Density-matrix conditions for a seven-site cluster with 11 bonds in the attractive Hubbard model

The seven sites have one orbital each, and the 11 bonds are 1–2–…–7, 1–5, 1–6, 2–7, 3–6 and 4–6. The Hamiltonian is H = −t Σ hᵢⱼ + U Σ nᵢ↑nᵢ↓, where hᵢⱼ = Σσ (c†ᵢσ cⱼσ + h.c.) hops along a bond. Here t = 1 and U = −4, so energies are in units of t.

We bound E₀, the lowest energy of this finite lattice model with six electrons and any spin, by minimizing ⟨H⟩ under conditions that every two-electron density matrix obeys. The dual solutions are verified in interval arithmetic.

Bounds are rounded outwards (lower ones down, upper ones up, after a tiny safety margin that can shift even round values). Gaps, gains and their percentages come from the printed numbers, and those marked ≤ are rounded up.

The one-electron levels are −3.314, −1.065, −0.618, 0, 0.923, 1.618 and 2.456, so six free electrons close a shell below a gap of 0.618. The best determinant found gives E₀ ≤ −16.170 and a Lanczos vector of spin 0 over 1225 determinants gives E₀ ≤ −17.200, a correlation energy of 1.030.

Averaged over spin rotations and the symmetry (1↔3, 4↔5), the one- and two-electron density matrices have 365 distinct entries, which fix ⟨H⟩ and are tied by ⟨Σnᵢ⟩ = 6 and ⟨c†c(Σnᵢ − 6)⟩ = 0. Condition D asks for ⟨A†A⟩ ≥ 0 for every combination A of products cc, which gives blocks of 28 singlet and 21 triplet pairs. Alone, it lets all 15 electron pairs take the ground state of two electrons with the one-body terms divided by 5. That energy is at least −4.1564 for a singlet and −0.8758 for a triplet, so E₀ ≥ 15×(−4.1564) = −62.3460. This puts 3.28 electrons in one orbital.

Q does the same for c†c†, and G for c†c less a constant, with 49 charge and 49 spin operators. T1 and T2 ask for ⟨A†A + AA†⟩ ≥ 0 with A made of ccc or of c†cc, in which three-electron terms cancel; T2 has 343 spin-½ and 147 spin-3/2 operators. Symmetry splits the blocks further.

conditions | largest block | seconds | E₀ ≥ | gap/correlation energy
DQ | 18 | 0.1 | −61.216 | 4273%
DG | 29 | 0.2 | −17.520 | 31%
DQG | 29 | 0.3 | −17.504 | 30%
DQG + T1 | 60 | 0.6 | −17.409 | 20%
DQG + T2 terms within a bond | 44 | 0.3 | −17.500 | 29%
DQG + T2 terms on any two sites | 77 | 0.5 | −17.406 | 20%
DQG + T1 + T2 | 185 | 4.6 | −17.264 | 6.2%

The optima found violate the missing conditions by these lowest eigenvalues, for A with a unit vector of coefficients over distinct products of spin orbitals.

optimum | Q (singlet, triplet) | G (charge, spin) | T1 (spin ½, 3/2) | T2 (spin ½, 3/2)
D | −1.1, −1.1 | −3.2, −6.6 | −1.4, −1.4 | −6.6, −6.6
DQ | imposed | −2.0, −2.0 | −0.49, −0.49 | −2.0, −2.1
DG | −0.034, ≥ 0 | imposed | −0.048, −0.014 | −0.069, −0.039
DQG | imposed | imposed | −0.047, −0.014 | −0.067, −0.039
DQG + T1 | imposed | imposed | imposed | −0.021, −0.015

A most violated T2 operator at the DQG optimum has 1%, 48% and 51% of its weight on one, two and three sites. Of the 0.240 that T1 and T2 gain together, T1 alone brings 40% and T2 within bonds 2%. Taking one block out of DQG lowers its unrounded bound by 43.462 for G's spin block, 0.056 for G's charge block, 0.039 for D's singlets, 0.016 for Q's singlets and 0.006 for D's triplets, and by under 0.001 for Q's triplets. Some of the uncertified optimal moments compare with the symmetry-averaged trial state's as follows.

moment | DQ | DQG | all five | trial state
⟨n₁⟩ | 0.875 | 1.004 | 0.996 | 1.011
⟨n₂⟩ | 0.852 | 1.065 | 1.094 | 1.115
⟨n₄⟩ | 0.842 | 0.848 | 0.809 | 0.807
⟨n₆⟩ | 0.792 | 0.600 | 0.599 | 0.579
⟨n₇⟩ | 0.922 | 0.631 | 0.697 | 0.669
⟨n₁↑n₁↓⟩ | 2.168 | 0.407 | 0.393 | 0.397
⟨n₂↑n₂↓⟩ | 2.111 | 0.433 | 0.441 | 0.449
⟨n₄↑n₄↓⟩ | 2.090 | 0.314 | 0.285 | 0.280
⟨n₆↑n₆↓⟩ | 1.956 | 0.188 | 0.172 | 0.158
⟨n₇↑n₇↓⟩ | 2.292 | 0.251 | 0.281 | 0.267
⟨h₁₂⟩ | 0.176 | 0.684 | 0.661 | 0.640
⟨h₁₅⟩ | 0.159 | 0.946 | 0.978 | 1.006
⟨h₁₆⟩ | 0.144 | 0.592 | 0.589 | 0.595
⟨h₂₇⟩ | 0.119 | 0.965 | 0.988 | 1.025
⟨h₄₅⟩ | 0.157 | 0.736 | 0.689 | 0.675
⟨S₁·S₂⟩ | −0.009 | −0.031 | −0.034 | −0.035
⟨S₁·S₅⟩ | −0.007 | −0.054 | −0.062 | −0.067
⟨S₁·S₆⟩ | −0.006 | −0.025 | −0.030 | −0.032
⟨S₂·S₇⟩ | −0.004 | −0.055 | −0.062 | −0.066
natural occupation 2 | 0.974 | 1.689 | 1.648 | 1.660
natural occupation 3 | 0.974 | 1.552 | 1.523 | 1.563
natural occupation 4 | 0.960 | 0.442 | 0.508 | 0.467
natural occupation 5 | 0.772 | 0.198 | 0.208 | 0.203

As the electron number N varies, the first three rungs give these lower bounds.

N | best determinant | trial spin | E₀ ≤ | DQ | DG | DQG | last gap/correlation energy
2 | −7.39742 | 0 | −7.76531 | −7.76532 | −7.76532 | −7.76532 | ≤0.01%
3 | −8.870 | 1/2 | −9.390 | −14.891 | −9.957 | −9.957 | 109%
4 | −12.107 | 0 | −12.771 | −26.178 | −12.869 | −12.860 | 13%
5 | −13.347 | 1/2 | −14.135 | −41.740 | −15.222 | −15.204 | 136%
6 | −16.170 | 0 | −17.200 | −61.216 | −17.520 | −17.504 | 30%
7 | −17.627 | 1/2 | −18.351 | −84.001 | −19.628 | −19.564 | 168%
8 | −20.146 | 0 | −21.221 | −65.347 | −21.608 | −21.485 | 25%